Handy–Bessis bounds for a symmetric top in the potential −20 cos²θ − 50 cos³θ, with M = 3 and K = 2

A symmetric top, whose axis is at an angle θ to a field, has H = J² + V with V = −20 cos²θ − 50 cos³θ. Energies are in units of the rotational constant B, and leave out the constant (A − B)K². The angular momentum is M = 3 about the field and K = 2 about the axis, and J is not truncated. Bound the lowest level of this sector, E₀.

Bounds, including derived ones, are rounded outwards (lower ones down, upper ones up). Widths and widening factors come from the printed numbers, and keep two significant digits.

Let z = cos θ, with a prime for d/dz. The lowest state has no node, so μₜ = ∫zᵗ Gψ dz, with G = (1 − z)^(1/2) (1 + z)^(5/2), are the moments of a positive measure. For a test function Gh, (H − E)Gh = GR with
  R = (z² − 1)h″ + (8z − 4)h′ + (−50z³ − 20z² + 12 − E)h.
At E = E₀, ∫GRψ dz = 0. Taking h = zᵗ gives
  −50μₜ₊₃ − 20μₜ₊₂ + [(t + 3)(t + 4) − E]μₜ − 4tμₜ₋₁ − t(t − 1)μₜ₋₂ = 0
With μ₀ = 1, in terms of E, μ₁ and μ₂,
  μ₃ = 0.24 − 0.02E − 0.4μ₂
  μ₄ = −0.176 + 0.008E + 0.4μ₁ − 0.02Eμ₁ + 0.16μ₂
  μ₅ = (38 − 4E − 400μ₁ + 10Eμ₁ + 670μ₂ − 25Eμ₂)/1250
  μ₆ = (2368 − 254E + 5E² + 100μ₁ − 40Eμ₁ − 9880μ₂ + 200Eμ₂)/12500

Their Hankel matrix must be positive, also when weighted by 1 − z². For instance,
  μ₂μ₄ − μ₃² = (−144 + 24E − E² + 40μ₂ − 20Eμ₂ + 1000μ₁μ₂ − 50Eμ₁μ₂)/2500 ≥ 0
Where that fails, some h has R > 0, which the integral above forbids at E₀. At E = −31,
  h = z⁵ − 3z³ + 3.5z² − 1.564z + 0.276
  h′ = 5z⁴ − 9z² + 7z − 1.564
  h″ = 20z³ − 18z + 7
  R = −50z⁸ − 20z⁷ + 150z⁶ − 12z⁵ − 11.8z⁴ − 221.52z³ + 243.98z² − 89.764z + 11.124
R is positive for −1 < z < 1, with minimum 0.0066 at z ≈ 0.781. As h > 0 too, the local energy E + R/h exceeds E, and E₀ > −31 (Barta).
At E = −28.6,
  h = z⁷ − 5z⁵ + 8.5z⁴ − 6.4z³ + 2.64z² − 0.622z + 0.08
  h′ = 7z⁶ − 25z⁴ + 34z³ − 19.2z² + 5.28z − 0.622
  h″ = 42z⁵ − 100z³ + 102z² − 38.4z + 5.28
  R = −50z¹⁰ − 20z⁹ + 250z⁸ − 186.4z⁷ + 122z⁶ − 549z⁵ + 797.4z⁴ − 479.4z³ + 127.904z² − 12.9492z + 0.456
R is positive for −1 < z < 1, with minimum 9.1×10⁻⁴ at z ≈ 0.817. Also h > 0, so E₀ > −28.6.
At E = −20,
  h = −z³ + 1.4z² − 0.74z + 0.15
  h′ = −3z² + 2.8z − 0.74
  h″ = −6z + 2.8
  R = 50z⁶ − 50z⁵ + 9z⁴ − 54.7z³ + 79z² − 34.8z + 4.96
R is positive for −1 < z < 1, with minimum 0.076 at z ≈ 0.357. Here h changes sign at z ≈ 0.551. Kept only where h < 0, so that hR < 0, the test function is a trial state of energy below E, so E₀ < −20.
At E = −27.8,
  h = −z⁷ + 3z⁶ − 4z⁵ + 3z⁴ − 1.45z³ + 0.48z² − 0.112z + 0.014
  h′ = −7z⁶ + 18z⁵ − 20z⁴ + 12z³ − 4.35z² + 0.96z − 0.112
  h″ = −42z⁵ + 90z⁴ − 80z³ + 36z² − 8.7z + 0.96
  R = 50z¹⁰ − 130z⁹ + 140z⁸ − 207.8z⁷ + 393.9z⁶ − 424.2z⁵ + 237.4z⁴ − 67.67z³ + 8.864z² − 0.4936z + 0.0452
R is positive for −1 < z < 1, with minimum 7.2×10⁻⁴ at z ≈ 0.910. Here h changes sign at z ≈ 0.375, so E₀ < −27.8.
The table has the best bounds found as more moments are used, each with an exactly checked h. Diagonalization guides the search for E. The interval's width is relative to the first excitation energy in this sector, E₁ − E₀ ≈ 28.0.

moments up to | matrix size | E₀ | width | seconds
z⁴ | 3 | [−57, 1] | 2.1 | 0.04
z⁶ | 4 | [−38, −22] | 0.57 | 0.04
z⁸ | 5 | [−30.4, −27.0] | 0.12 | 0.04
z¹⁰ | 6 | [−28.41, −27.88] | 0.019 | 0.05
z¹² | 7 | [−28.086, −28.023] | 0.0023 | 0.06
z¹⁴ | 8 | [−28.0483, −28.0419] | 2.3×10⁻⁴ | 0.07
z¹⁶ | 9 | [−28.04451, −28.04396] | 2.0×10⁻⁵ | 0.08
z²⁰ | 11 | [−28.0441572, −28.0441544] | 1.0×10⁻⁷ | 0.1

With moments up to z¹⁰: leaving out the matrix weighted by 1 − z² widens the interval to [−109, −27.88], by a factor of 150.

Perturbation theory about the free top multiplies its lowest state by 1 + h₁ + h₂ + …, with
  h₁ = (125z + 80z² + 60z³)/36
  h₂ = (4681355z + 7770920z² + 7678080z³ + 7753500z⁴ + 3152160z⁵ + 1188000z⁶)/1111968
Its partial sums, of the terms as rounded, compare with the best bounds on E₀ as follows.

order | energy term | sum | (sum − nearer bound)/(E₁ − E₀)
0 and 1 | −19/3 ≈ −6.33 | −6.33 | 0.78
2 | ≈ −30.82 | −37.15 | −0.33
3 | ≈ −21.96 | −59.11 | −1.1
4 | ≈ 51.76 | −7.35 | 0.74
5 | ≈ 122.50 | 115.15 | 5.1
6 | ≈ −165.29 | −50.14 | −0.79

Let E* be the lowest level for M = 4. With test functions (1 − z) (1 + z)³ h,
  R = (z² − 1)h″ + (10z − 4)h′ + (−50z³ − 20z² + 20 − E)h
  −50μₜ₊₃ − 20μₜ₊₂ + [(t + 4)(t + 5) − E]μₜ − 4tμₜ₋₁ − t(t − 1)μₜ₋₂ = 0
  μ₃ = 0.4 − 0.02E − 0.4μ₂
  μ₄ = −0.24 + 0.008E + 0.6μ₁ − 0.02Eμ₁ + 0.16μ₂
  μ₅ = (70 − 4E − 500μ₁ + 10Eμ₁ + 970μ₂ − 25Eμ₂)/1250
At E = −9.5,
  h = z⁷ − 3z⁵ + 4z⁴ − 2.2z³ + 0.724z² − 0.157z + 0.0313
  h′ = 7z⁶ − 15z⁴ + 16z³ − 6.6z² + 1.448z − 0.157
  h″ = 42z⁵ − 60z³ + 48z² − 13.2z + 1.448
  R = −50z¹⁰ − 20z⁹ + 150z⁸ + 1.5z⁷ + 2z⁶ − 332.7z⁵ + 379.37z⁴ − 146.525z³ + 15.06z² + 1.2065z + 0.10335
R is positive for −1 < z < 1, with minimum 5.5×10⁻⁴ at z ≈ 0.771. Also h > 0, so E* > −9.5.
At E = −8.4,
  h = −z⁷ + 2z⁶ − 1.7z⁵ + 0.6z⁴ − 0.12z³ + 0.03z² − 0.033z + 0.00616
  h′ = −7z⁶ + 12z⁵ − 8.5z⁴ + 2.4z³ − 0.36z² + 0.06z − 0.033
  h″ = −42z⁵ + 60z⁴ − 34z³ + 7.2z² − 0.72z + 0.06
  R = 50z¹⁰ − 80z⁹ + 45z⁸ − 136.4z⁷ + 258.8z⁶ − 172.38z⁵ + 23.29z⁴ + 17.024z³ − 4.3712z² − 0.7872z + 0.246944
R is positive for −1 < z < 1, with minimum 4.7×10⁻⁴ at z ≈ 0.604. Here h changes sign at z ≈ 0.213, so E* < −8.4.
Moments up to z²⁰ put E* in [−8.6858702, −8.6858664], and E* − E₀ in [19.3582842, 19.3582908].